Casimir bounds for a Heisenberg magnet on a graph of seven sites and eight bonds

Site i has spin sᵢ and spin vector Sᵢ (ħ = 1). Enclose the lowest eigenvalue E₀ of
  (a) H = S₁·S₂ + S₂·S₃ + S₃·S₄ + 2S₃·S₅ + S₄·S₅ + S₅·S₆ + S₅·S₇ + 2S₆·S₇, with all spins 1/2
  (b) H = S₁·S₂ + S₂·S₃ + 3S₃·S₄ + 2S₃·S₅ + 3S₄·S₅ + S₅·S₆ + S₅·S₇ + 2S₆·S₇, with all spins 1/2
  (c) H = S₁·S₂ + S₂·S₃ + 2S₃·S₄ + 4S₃·S₅ + S₄·S₅ + 4S₅·S₆ + 4S₅·S₇ + 2S₆·S₇, with spin 1/2 on sites 1, 4, 6 and 7; 3/2 on sites 2, 3 and 5

Bounds are rounded outwards (lower ones down, upper ones up). Percentages come from the rounded numbers as printed.

(a) Giving each term its own lowest eigenvalue, E₀ ≥ −15/2. Larger blocks can do better, and the addition of angular momenta solves some of them.

If the spins of two groups of sites add up to p ≥ q, the scalar product of their spin vectors is at least −q(p + 1). Allowing stars (a site with some of its neighbours), write H as the sum of the left sides in
  S₁·S₂ ≥ −(1/2)·(3/2) = −3/4
  2S₆·S₇ ≥ −2·(1/2)·(3/2) = −3/2
  S₃·(S₂ + S₄ + S₅) ≥ −(1/2)·(5/2) = −5/4
  S₅·(S₃ + S₄ + S₆ + S₇) ≥ −(1/2)·3 = −3/2
The shared terms add up: 1 + 1 = 2 for S₃·S₅. So E₀ ≥ −5.

Over all pairs of a group with total spin S, Σ Sᵢ·Sⱼ = [S(S+1) − Σ sᵢ(sᵢ+1)]/2. Allowing fully connected groups, write H as the sum of the left sides in
  S₁·S₂ ≥ −3/4
  S₆·S₇ ≥ −3/4
  S₃·(S₂ + S₅) ≥ −(1/2)·2 = −1
  S₃·S₄ + S₃·S₅ + S₄·S₅ ≥ (3/4 − 3·(3/4))/2 = −3/4
  S₅·S₆ + S₅·S₇ + S₆·S₇ ≥ −3/4
Here 1 + 1 = 2 for S₆·S₇, S₃·S₅. So E₀ ≥ −4.

For an upper bound, take 4a − b, where a = (1,2)(3,5)(6,7), b = (1,5)(2,3)(6,7) are products of singlets (↑↓ − ↓↑)/√2, with the free spin up. Between two of them, Sᵢ·Sⱼ is −3/4 or 3/4 times the overlap if their bonds link i to j in an odd or even number of steps, and otherwise 0. So
  ⟨a|H|a⟩ = (3/4)(−1 − 2 − 2) = −15/4
  ⟨a|b⟩ = −1/2, ⟨a|H|b⟩ = (−3/8)(−1 − 1 − 2 − 2) = 9/4
  ⟨b|H|b⟩ = (3/4)(−1 − 2) = −9/4
and ⟨H⟩ = [16·(−15/4) − 8·(9/4) − 9/4]/[16 − 8·(−1/2) + 1] = −107/28 ≤ −3.8214.

Hence −4 ≤ E₀ ≤ −3.8214, a gap of 4.7% of the trial energy's depth below the spectrum's mean (at 0). Numerically (uncertified) E₀ ≈ −3.8303, so the lower bound has 95% of the slack.

(b) Term by term, E₀ ≥ −21/2.

Allowing stars, write H as the sum of the left sides in
  S₁·S₂ ≥ −3/4
  2S₆·S₇ ≥ −3/2
  S₃·(S₂ + S₄ + S₅) ≥ −5/4
  2S₄·(S₃ + S₅) ≥ −2·(1/2)·2 = −2
  S₅·(S₃ + S₄ + S₆ + S₇) ≥ −3/2
Here 1 + 2 = 3 for S₃·S₄; 1 + 1 = 2 for S₃·S₅; 2 + 1 = 3 for S₄·S₅. So E₀ ≥ −7.

Allowing fully connected groups, write H as the sum of the left sides in
  S₆·S₇ ≥ −3/4
  S₂·(S₁ + S₃) ≥ −1
  S₄·(S₃ + S₅) ≥ −1
  2[S₃·S₄ + S₃·S₅ + S₄·S₅] ≥ 2(3/4 − 3·(3/4))/2 = −3/2
  S₅·S₆ + S₅·S₇ + S₆·S₇ ≥ −3/4
Here 1 + 1 = 2 for S₆·S₇; 1 + 2 = 3 for S₃·S₄, S₄·S₅. So E₀ ≥ −5.

For an upper bound, take a + b − c, where a = (1,2)(3,4)(6,7), b = (2,3)(4,5)(6,7), c = (1,2)(4,5)(6,7). So
  ⟨a|H|a⟩ = (3/4)(−1 − 3 − 2) = −9/2
  ⟨a|b⟩ = 1/4, ⟨a|H|b⟩ = (3/16)(−1 − 1 − 3 + 2 − 3 − 2) = −3/2
  ⟨a|c⟩ = −1/2, ⟨a|H|c⟩ = (−3/8)(−1 − 3 + 2 − 3 − 2) = 21/8
  ⟨b|H|b⟩ = (3/4)(−1 − 3 − 2) = −9/2
  ⟨b|c⟩ = −1/2, ⟨b|H|c⟩ = (−3/8)(−1 − 1 − 3 − 2) = 21/8
  ⟨c|H|c⟩ = (3/4)(−1 − 3 − 2) = −9/2
and ⟨H⟩ = [−9/2 + 2·(−3/2) − 2·(21/8) − 9/2 − 2·(21/8) − 9/2]/[1 + 2·(1/4) − 2·(−1/2) + 1 − 2·(−1/2) + 1] = −54/11 ≤ −4.9090.

Hence −5 ≤ E₀ ≤ −4.9090, a gap of 1.9% of the trial energy's depth below the spectrum's mean (at 0). Numerically E₀ ≈ −4.9222, so the lower bound has 85% of the slack.

(c) Term by term, E₀ ≥ −141/4.

Allowing stars, write H as the sum of the left sides in
  S₁·S₂ ≥ −5/4
  S₃·S₄ ≥ −5/4
  S₃·(S₂ + S₄ + S₅) ≥ −(3/2)·(9/2) = −27/4
  2S₅·(S₃ + S₆ + S₇) ≥ −2·(3/2)·(7/2) = −21/2
  S₅·(S₃ + S₄ + S₆ + S₇) ≥ −(3/2)·4 = −6
  S₆·(S₅ + S₇) ≥ −3/2
  S₇·(S₅ + S₆) ≥ −3/2
Here 1 + 1 = 2 for S₃·S₄, S₆·S₇; 1 + 2 + 1 = 4 for S₃·S₅; 2 + 1 + 1 = 4 for S₅·S₆, S₅·S₇. So E₀ ≥ −115/4 = −28.75.

Allowing fully connected groups, write H as the sum of the left sides in
  S₁·S₂ ≥ −5/4
  S₃·(S₂ + S₄ + S₅) ≥ −27/4
  2S₅·(S₃ + S₆ + S₇) ≥ −21/2
  S₃·S₄ + S₃·S₅ + S₄·S₅ ≥ (3/4 − 2·(15/4) − 3/4)/2 = −15/4
  2[S₅·S₆ + S₅·S₇ + S₆·S₇] ≥ 2(3/4 − 15/4 − 2·(3/4))/2 = −9/2
Here 1 + 1 = 2 for S₃·S₄; 1 + 2 + 1 = 4 for S₃·S₅; 2 + 2 = 4 for S₅·S₆, S₅·S₇. So E₀ ≥ −107/4 = −26.75.

For an upper bound, take the state with
  S₁ and S₂ coupled to spin 1 up, with scalar product −5/4 and ⟨S₁ᶻ⟩ = −1/4, ⟨S₂ᶻ⟩ = 5/4
  S₃ + S₆ + S₇ (spin 5/2) and S₄ + S₅ (spin 2) coupled to spin 1/2 down, with scalar product −7 and ⟨S₃ᶻ⟩ = −7/10, ⟨S₄ᶻ⟩ = 1/6, ⟨S₅ᶻ⟩ = 1/2, ⟨S₆ᶻ⟩ = ⟨S₇ᶻ⟩ = −7/30
In a group of sites at its largest spin p, Sᵢ acts as sᵢ/p times the group's spin, and an inner bond gives sᵢsⱼ. The moments follow from a rule: if spins p and q are coupled to total spin S with Sᶻ = S, the first has the mean z component [S(S+1) + p(p+1) − q(q+1)]/(2S + 2). A bond between separate factors of the state gives ⟨Sᵢᶻ⟩⟨Sⱼᶻ⟩. This gives ⟨H⟩ = −5/4 + (5/4)·(−7/10) + 2·(−21/20) + 4·(−63/20) + 3/4 + 4·(−21/20) + 4·(−21/20) + 2·(1/4) = −23.975.

Hence −26.75 ≤ E₀ ≤ −23.975, a gap of 12% of the trial energy's depth below the spectrum's mean (at 0). Numerically E₀ ≈ −25.3499, so the lower bound has 50% of the slack.